Boundary terms in a cluster bound for the spinless model with two repulsions on the zigzag ladder at n = 1/2

Spinless fermions move on an infinite one-dimensional lattice. The bonds are of three types:
  α (first neighbours): j–(j+1), with t = 1, V = 3
  β (second neighbours): j–(j+2), with t = −1, V = 3
  γ (farther pairs): j–(j+3), with t = 0, V = 1.5
Each site has six bonds.

  H = Σ_bonds [−t T_ij + V q_i q_j],

with T_ij = c†_i c_j + h.c. and q_i = n_i − ½. There are n = 1/2 fermions per site, and e is the ground-state energy per site.

Take 8 consecutive sites, numbered 1 to 8. Which equalities between the means of equivalent operators raise its lower bound on e most, starting from equal weights?

Bounds are rounded outwards (lower ones down, upper ones up). Gaps and percentages come from the printed numbers.

Averaging a ground state over the lattice's symmetries keeps its energy and gives equivalent terms equal means. So if a cluster operator h has the same total coefficient, for each type of term, as one cell of H − μ Σ q_i, then e = ⟨h⟩, which is at least the lowest level λ of h over all sectors of particle number. Each bound has its own best μ, and a cluster's means refer to a mixture of the lowest states of h with the right density. The cluster has the bonds α 12 23 34 45 56 67 78, β 13 24 35 46 57 68, γ 14 25 36 47 58. Equal weights give
  h = −(1/7)(T_12 + T_23 + T_34 + T_45 + T_56 + T_67 + T_78) + (1/6)(T_13 + T_24 + T_35 + T_46 + T_57 + T_68) + (3/7)(q_1 q_2 + q_2 q_3 + q_3 q_4 + q_4 q_5 + q_5 q_6 + q_6 q_7 + q_7 q_8) + 0.5(q_1 q_3 + q_2 q_4 + q_3 q_5 + q_4 q_6 + q_5 q_7 + q_6 q_8) + 0.3(q_1 q_4 + q_2 q_5 + q_3 q_6 + q_4 q_7 + q_5 q_8) − μ[0.125(q_1 + q_2 + q_3 + q_4 + q_5 + q_6 + q_7 + q_8)],
and e ≥ −1.3889 at μ ≈ 0.00. The largest sector has 70 states. Some of the means that should agree are (uncertified)
  T_12 0.463, T_23 0.356, T_34 0.156, T_45 0.076;
  q_1 q_2 −0.093, q_2 q_3 0.013, q_3 q_4 −0.050, q_4 q_5 0.053;
  T_13 −0.658, T_24 −0.576, T_35 −0.420;
  q_1 q_3 −0.160, q_2 q_4 −0.147, q_3 q_5 −0.122;
  q_1 q_4 0.008, q_2 q_5 −0.067, q_3 q_6 0.020;
  q_1 −0.148, q_2 0.207, q_3 0.180, q_4 −0.239.

Upper bounds come from trial states. Uncorrelated sites, filled at random, have energy 0. A Hartree–Fock state in a quadrupled cell (densities that differ by up to 0.59 on equivalent sites) gives e ≤ −1.1415. Matrix-product states of bond dimension 16, 40 and 100 give e ≤ −1.1680, −1.1693 and −1.1695. A gap is the distance from a lower bound to −1.1695, relative to the energy 1.1695 gained over the uncorrelated sites.

If operators F and G are equivalent in the lattice, a multiple of F − G may be added to h, and the best one forces ⟨F⟩ = ⟨G⟩. Below, operators are averaged over the permutations generated by (1 8)(2 7)(3 6)(4 5). For the five types of operator whose means disagree most, among simple ones on up to three orbitals, imposing just the most violated relation gives
  q_2 − q_4, with mean 0.446: e ≥ −1.3524;
  T_12 − T_45, with mean 0.387: e ≥ −1.3696;
  q_4 T_35 − q_2 T_13, with mean 0.309: e ≥ −1.3479;
  T_36 − T_14, with mean 0.280: e ≥ −1.3764;
  q_4 T_68 − q_3 T_57, with mean 0.268: e ≥ −1.3474.
Each step below makes such trials and keeps the best, reoptimizing all coefficients.
step | F | G | ⟨F⟩, ⟨G⟩ before | both after | lower bound | its rise as a share of the starting gap
1 | q_4 T_68 | q_3 T_57 | 0.172, −0.096 | 0.017 | −1.3474 | 19%
2 | q_3 T_56 | q_4 T_67 | 0.012, −0.131 | −0.065 | −1.3307 | 7.6%
3 | q_4 T_28 | q_3 T_17 | 0.041, −0.037 | 0.002 | −1.3269 | 1.7%
4 | T_23 | T_45 | 0.257, 0.109 | 0.162 | −1.3252 | 0.8%
5 | q_4 q_5 | q_1 q_2 | 0.045, −0.116 | −0.003 | −1.3194 | 2.6%
6 | T_35 | T_13 | −0.271, −0.841 | −0.508 | −1.3037 | 7.2%
7 | T_12 | T_34 | 0.367, 0.193 | 0.273 | −1.2903 | 6.1%
8 | T_16 | T_27 | −0.231, −0.479 | −0.263 | −1.2813 | 4.1%
9 | q_4 T_23 | q_1 T_23 | 0.066, −0.005 | 0.041 | −1.2767 | 2.1%
10 | q_3 T_12 | q_2 T_34 | 0.064, 0.026 | 0.045 | −1.2737 | 1.4%
11 | q_3 T_14 | q_2 T_14 | 0.052, 0.003 | 0.030 | −1.2700 | 1.7%
12 | q_1 T_46 | q_3 T_68 | −0.074, −0.143 | −0.103 | −1.2665 | 1.6%

At step 7 the largest mismatch, 0.194 between T_16 and T_27, would have gained 0.0063, against 0.0134 for the one kept. Steps 1, 2, 3, 8, 9, 10, 11 and 12 bring in operators that h did not contain. Rounded to three decimals, the final certificate, at μ = 0, adds to h
  −0.065(q_4 T_68 − q_3 T_57) − 0.05(q_3 T_56 − q_4 T_67) + 0.097(q_4 T_28 − q_3 T_17) + 0.112(T_23 − T_45) + 0.305(q_4 q_5 − q_1 q_2) + 0.187(T_35 − T_13) + 0.283(T_12 − T_34) + 0.044(T_16 − T_27) + 0.188(q_4 T_23 − q_1 T_23) + 0.252(q_3 T_12 − q_2 T_34) + 0.173(q_3 T_14 − q_2 T_14) + 0.098(q_1 T_46 − q_3 T_68).
With 0, 1, 2, … fermions the lowest levels are about 1.87, 0.21, −0.78, −1.21, −1.267, −1.226, −0.97, −0.21, 1.87. The proved minimum gives e ≥ −1.2668. A separate certificate, not shown, has less rounded coefficients, and its own minimum over all particle numbers gives −1.2665.

Optimizing the weights of H's terms imposes 15 relations and gives −1.2630. Whole families add to that:
family | more relations | lower bound | share of that gap closed
+ q_k T_ij | 51 | −1.2530 | 11%
+ T_ij | 4 | −1.2577 | 5.7%
+ q_k q_i q_j | 16 | −1.2604 | 2.8%
+ q_i q_j | 2 | −1.2607 | 2.5%
+ the families on up to two orbitals together | 6 | −1.2566 | 6.8%
+ the families on up to three orbitals together | 73 | −1.2530 | 11%
The single families' largest mismatches at the optimized weights are q_1 T_35 0.025 against q_2 T_46 −0.019; T_16 −0.259 against T_27 −0.321; q_1 q_2 q_5 0.004 against q_1 q_4 q_5 −0.003; q_1 q_6 0.002 against q_2 q_7 −0.011.
The last row took 1 s from a warm start, and the twelve chosen relations reach 90% of its gain over their starting point.

The gap 0.0835 of the best bound splits among the terms of H by the difference of their uncertified means:
term | coefficient per site | mean in the bound | in the best trial state | part of the gap
T_ij on α bonds | −1 | 0.32796 | 0.25884 | 0.0691
q_i q_j on α bonds | 3 | −0.03344 | −0.02330 | 0.0304
T_ij on β bonds | 1 | −0.45081 | −0.44035 | 0.0105
q_i q_j on β bonds | 3 | −0.11883 | −0.12730 | −0.0254
q_i q_j on γ bonds | 1.5 | −0.01157 | −0.01239 | −0.0012
These approximate parts add up to 0.0834.

Result: −1.2530 ≤ e ≤ −1.1695, a gap of 7.1%. The lower bound comes from adding the family q_k T_ij, by a separate certificate that is not shown. The best mean-field energy found, −1.1415, is too high by 0.0280 to 0.1115.